Temple's bound for LiHeH₄⁸⁺ as a piece of the simple cubic lattice

Nuclei 1–6, of charges 3, 1, 1, 1, 1, 2, are fixed at (0,0,1), (0,1,0), (0,1,1), (1,0,1), (1,1,1) and (2,1,1), in units of 0.8. An electron in ℝ³, at distances r₁, …, r₆ from them, has H = −½Δ − 3/r₁ − 1/r₂ − 1/r₃ − 1/r₄ − 1/r₅ − 2/r₆ in atomic units. We enclose its ground energy E from a trial function's mean ⟨H⟩ and variance σ².

Bounds are rounded outwards (lower ones down, upper ones up), and gaps come from the printed numbers. Each basis's ⟨H⟩ and Eckart's numerator are rounded up, and ρ and Eckart's denominator down.

The point group is C₁, and no two sites are equivalent. The distances, which the sums use unrounded, are
site | to 1 | to 2 | to 3 | to 4 | to 5 | to 6 | others' charge/distance, summed | ⟨H⟩ in its 1s orbital
1 | 0 | 1.13 | 0.8 | 0.8 | 1.13 | 1.79 | 5.39 | −9.81
2 | 1.13 | 0 | 0.8 | 1.39 | 1.13 | 1.79 | 6.63 | −5.69
3 | 0.8 | 0.8 | 0 | 1.13 | 0.8 | 1.6 | 8.38 | −6.28
4 | 0.8 | 1.39 | 1.13 | 0 | 0.8 | 1.13 | 8.37 | −6.36
5 | 1.13 | 1.13 | 0.8 | 0.8 | 0 | 0.8 | 8.54 | −6.43
6 | 1.79 | 1.79 | 1.6 | 1.13 | 0.8 | 0 | 4.99 | −6.82

If ρ is at most the next level, then ⟨(H−E)(H−ρ)⟩ ≥ 0, so E ≥ ⟨H⟩ − σ²/(ρ − ⟨H⟩) once ⟨H⟩ < ρ. Birman–Schwinger with N Sturmian shells on each of the 6 sites and a bounded tail certifies these floors under the first three levels:
N | lowest | second | third | time
2 | −12.9 | −9.75 | −8.48 | 20 ms
4 | −10.7 | −7.95 | −6.65 | 60 ms
6 | −10.4 | −7.76 | −6.49 | 0.2 s
8 | −10.26 | −7.707 | −6.458 | 2.0 s
So take ρ = −7.71.

As a first trial function u, add up
2e^(−r₁²) + 10e^(−8r₁²);
2e^(−8r₃²);
2e^(−8r₄²);
e^(−r₅²) + e^(−8r₅²);
e^(−8r₆²).
With T = −½Δ and V = T − H, normalized u has ⟨T⟩ = 4.17, ⟨V⟩ = 13.82, ‖Tu‖² = 62.8, 2⟨Tu,Vu⟩ = 190.0 and ⟨V²⟩ = 250.1. So ⟨H⟩ is in [−9.65, −9.64] and σ² = ‖Hu‖² − ⟨H⟩² ≈ 62.8 − 190.0 + 250.1 − 93.0, from unrounded integrals, is at most 30.0, which gives E ≥ −9.65 − 30.0/1.93 ≥ −25.2.

Now give each site Gaussians with exponents 0.2×2.5ʲ, j = 0–31 for s, 1–10 for p, 1–6 for d and 2–4 for f; the interval integrals take 14 s. Temple uses the Ritz vector, and Lehmann's bound is Temple's maximized over the basis, which grows in j or in angular momentum, whichever gives the smaller σ². The split is the percentage of σ² within 0.04 of a site, from 0.04 to 0.4, and beyond 0.4 (uncertified).
basis | size | ⟨H⟩ | σ² ≤ | split | Temple | Lehmann | its gap/(−E)
s, j≤3 | 24 | −9.746 | 18.2 | 36/53/11 | −18.69 | −14.21 | 44%
s, j≤6 | 42 | −10.08 | 14.3 | 81/15/4 | −16.2 | −12.6 | 25%
s, j≤10 | 66 | −10.10 | 3.68 | 73/12/15 | −11.7 | −11.2 | 11%
s, j≤15 | 96 | −10.101 | 1.28 | 24/32/44 | −10.64 | −10.56 | 4.5%
sp, j≤15 | 276 | −10.1882 | 0.313 | 86/5/9 | −10.315 | −10.285 | 0.95%
sp, j≤20 | 306 | −10.1882 | 0.0711 | 40/20/40 | −10.217 | −10.215 | 0.26%
spd, j≤20 | 486 | −10.1900 | 0.0290 | 95/2/3 | −10.202 | −10.201 | 0.11%
spd, j≤25 | 516 | −10.19001 | 0.00437 | 65/13/22 | −10.1918 | −10.1917 | 0.017%
spd, j≤31 | 552 | −10.190019 | 0.00175 | 13/32/55 | −10.19073 | −10.19062 | 0.0059%
spdf, j≤31 | 678 | −10.190047 | 0.000447 | 44/23/33 | −10.19023 | −10.19021 | 0.0016%
In the last row Temple's bound is 0.000447/2.48 ≈ 0.00018 under ⟨H⟩, and beats the Sturmian floor −10.26.

Raising the top exponent from 1.8×10⁷ to 1.8×10⁹ divides σ² by 6.6 and lifts Temple's bound by 0.010, while the unrounded ⟨H⟩ moves by less than 10⁻⁹. A missing cusp costs variance in proportion to (charge × ψ)² at the site. The best ψ has |ψ| = 2.7 at {1}, |ψ| = 0.21 at {2}, |ψ| = 0.57 at {3}, |ψ| = 0.55 at {4}, |ψ| = 0.39 at {5} and |ψ| = 0.14 at {6}, which, counting every site, predicts shares of 99%, <1%, <1%, <1%, <1% and <1%; within 0.04 of the sites, the row spd, j≤20 has 99%, <1%, 1%, <1%, <1% and <1%. In the row s, j≤6, Lehmann's vector cuts Temple's error, measured from −10.190047, 2.5-fold although only 54% of it is the wanted state; 43% is the last row's second Ritz state, at −7.67.

Leaving out some of the 678 functions moves the two unrounded bounds as follows:
left out | ⟨H⟩ rises by | Lehmann falls by
j>10 | 5.1×10⁻⁵ | 0.38
exponents up to 0.5 | 1.3×10⁻⁵ | 6.6×10⁻⁵
p | 0.0021 | 0.033
d | 0.0010 | 0.0083
f | 2.8×10⁻⁵ | 0.00041
those on {1} | 0.32 | 0.26
those on {2} | 0.00041 | 0.010
those on {3} | 0.0024 | 0.063
those on {4} | 0.0030 | 0.041
those on {5} | 0.0014 | 0.0063
those on {6} | 0.00051 | 0.00073

With ρ = −9.75 from N = 2, Temple's last gap would be 0.0010 in place of 0.00018. Lehmann's method with two levels under ρ = −6.46 gives E ≥ −10.19016. Its floor for the second level, with the second Ritz value, puts that level in [−7.66520, −7.66503], which is [2.52484, 2.52513] above E. By Eckart's inequality, at most (⟨H⟩ − E)/(ρ − E) ≤ 0.00012/2.48 ≤ 4.9×10⁻⁵ of the last Ritz vector's squared norm lies outside the true state. Altogether −10.19016 ≤ E ≤ −10.190047.